Cluster expansion of a lattice gas on the triangular bilayer: how to share the energy among clusters

The infinite triangular bilayer consists of the integer points (x, y, z) with z = 0 or 1, with metric R² = x² + xy + y² + z². Each site has an occupation n = 0 or 1, and H = Σ V nᵢnⱼ + Σ W nᵢnⱼnₖ − Σ μ nᵢ, counting each pair once, with couplings labelled by symmetry class. W₁ acts on every image of the equilateral triangle (0,0,0), (1,0,0), (0,1,0) (2 per site). W₂ acts on every image of the right triangle (0,0,0), (1,0,0), (0,0,1) (6 per site).

class | R² | example | pairs per site
1 | 1 | (0,0,0) to (1,0,0), Δz = 0 | 3
1′ | 1 | (0,0,0) to (0,0,1), Δz = ±1 | 1/2

Bound the ground-state energy per site, E₀, for (V₁, V₁′, W₁, W₂, μ) = (4, −1, 1, 1, 14), (3, 3, 1, 1, 35) and (5, −1, −1, 1, 12).

With spatial averages θ = ⟨n⟩, P = ⟨nᵢnⱼ⟩ and T = ⟨nᵢnⱼnₖ⟩, the energy per site is E = 3V₁P₁ + (1/2)V₁′P₁′ + 2W₁T₁ + 6W₂T₂ − μθ. If a cluster's energy ε averages to E over its symmetry images, then E₀ ≥ min ε. Equal shares divide each coefficient by the number of such terms in the cluster. Optimized shares, from a linear program, move weight between terms that are congruent under the lattice's symmetries. Consistent marginals also allow differences of congruent products that are not in H, which average to zero too. Every bound is checked exactly on all states. The clusters need not be nested, and a site's letter also stands for its value.

sites | cluster | terms in θ, P₁, P₁′, T₁, T₂ | states up to symmetry
6 | a (0,0,0), b (1,0,0), c (0,1,0), d (0,0,1), e (1,0,1), f (0,1,1) | 6, 6, 3, 2, 12 | 13
8 | a (0,−1,0), b (1,−1,0), c (−1,0,0), d (0,0,0), e (1,0,0), f (−1,1,0), g (0,1,0), k (0,0,1) | 8, 12, 1, 6, 6 | 52
10 | a (0,0,0), b (1,0,0), c (2,0,0), d (0,1,0), e (1,1,0), f (0,0,1), g (1,0,1), k (2,0,1), l (0,1,1), m (1,1,1) | 10, 14, 5, 6, 28 | 288
14 | a (1,0,0), b (2,0,0), c (0,1,0), d (1,1,0), e (2,1,0), f (0,2,0), g (1,2,0), k (1,0,1), l (2,0,1), m (0,1,1), o (1,1,1), p (2,1,1), r (0,2,1), s (1,2,1) | 14, 24, 7, 12, 48 | 904

The 6-site cluster can be checked by hand. The table below lists its states up to symmetry, with their sums of the terms in θ, P₁, P₁′, T₁, T₂, and their energies.
For (4, −1, 1, 1, 14), equal shares for (θ, P₁, P₁′, T₁, T₂) are (−7/3, 2, −1/6, 1, 1/2), which gives ε₁ ≥ −5.
For (3, 3, 1, 1, 35), equal shares are (−35/6, 3/2, 1/2, 1, 1/2), which gives ε₂ ≥ −113/6.
For (5, −1, −1, 1, 12), equal shares are (−2, 5/2, −1/6, −1, 1/2), which gives ε₃ ≥ −25/6.

abcdef | sums of its terms | 6ε₁ | 6ε₂ | 6ε₃
000000 | 0, 0, 0, 0, 0 | 0 | 0 | 0
000001 | 1, 0, 0, 0, 0 | −14 | −35 | −12
000011 | 2, 1, 0, 0, 0 | −16 | −61 | −9
000111 | 3, 3, 0, 1, 0 | 0 | −72 | 3
001001 | 2, 0, 1, 0, 0 | −29 | −67 | −25
001010 | 2, 0, 0, 0, 0 | −28 | −70 | −24
001011 | 3, 1, 1, 0, 1 | −28 | −90 | −19
001110 | 3, 1, 0, 0, 0 | −30 | −96 | −21
001111 | 4, 3, 1, 1, 2 | −9 | −98 | −4
011011 | 4, 2, 2, 0, 4 | −22 | −104 | −8
011101 | 4, 2, 1, 0, 2 | −27 | −113 | −13
011111 | 5, 4, 2, 1, 6 | 0 | −109 | 10
111111 | 6, 6, 3, 2, 12 | 33 | −99 | 39

For (4, −1, 1, 1, 14), take particles only where y + z ≡ 0 mod 2 (4-site cell). Its moments (θ, P₁, P₁′, T₁, T₂) are (1/2, 1/6, 0, 0, 0), so E₀ ≤ −5. The table gives a lowest state of each cluster under equal shares, and its lower bounds. Gaps, in brackets, are relative to the ordering energy (a uniformly random configuration’s energy minus this one’s), −25/8 + 5 = 15/8. Consistent marginals gain nothing over optimized shares on these clusters. An entry “same” repeats the bound to its left.

sites | lowest state | equal | optimized
6 | 001110 | −5 | same
8 | 01100011 | −7 (107%) | −31/6 (8.9%)
10 | 1010110110 | −226/35 (78%) | −5
14 | 01100010110001 | −87/14 (65%) | −5

So E₀ = −5. On 8 sites equal shares pick 01100011, which, averaged over the cluster's symmetries, gives ⟨d⟩ = 0 but ⟨k⟩ = 1, although these are congruent.

For (3, 3, 1, 1, 35), take vacancies only where x − y − z ≡ 0 mod 3 (6-site cell). Its moments are (2/3, 1/3, 1/3, 0, 1/6), so E₀ ≤ −113/6. Gaps, in brackets, are relative to the ordering energy, −111/8 + 113/6 = 119/24. Consistent marginals gain nothing over optimized shares on these clusters.

sites | lowest state | equal | optimized
6 | 011101 | −113/6 | same
8 | 11101111 | −209/8 (147%) | −19 (3.4%)
10 | 1011110111 | −713/35 (31%) | −113/6
14 | 11101111110111 | −297/14 (48%) | −113/6

So E₀ = −113/6. On 8 sites equal shares pick 11101111, which gives ⟨ad⟩ = 0 but ⟨ab⟩ = 1.

For (5, −1, −1, 1, 12), take particles only where x − y ≡ 0 mod 3 (6-site cell). Its moments are (1/3, 0, 1/3, 0, 0), so E₀ ≤ −25/6. Gaps, in brackets, are relative to the ordering energy, −15/8 + 25/6 = 55/24. Consistent marginals gain nothing over optimized shares on these clusters.

sites | lowest state | equal | optimized
6 | 001001 | −25/6 | same
8 | 01100011 | −6 (80%) | −25/6
10 | 0011000110 | −5 (36%) | −25/6
14 | 01100010110001 | −75/14 (52%) | −25/6

So E₀ = −25/6.

The linear programs for the two largest clusters took 0.1 s on 10 sites and 0.4 s on 14 sites.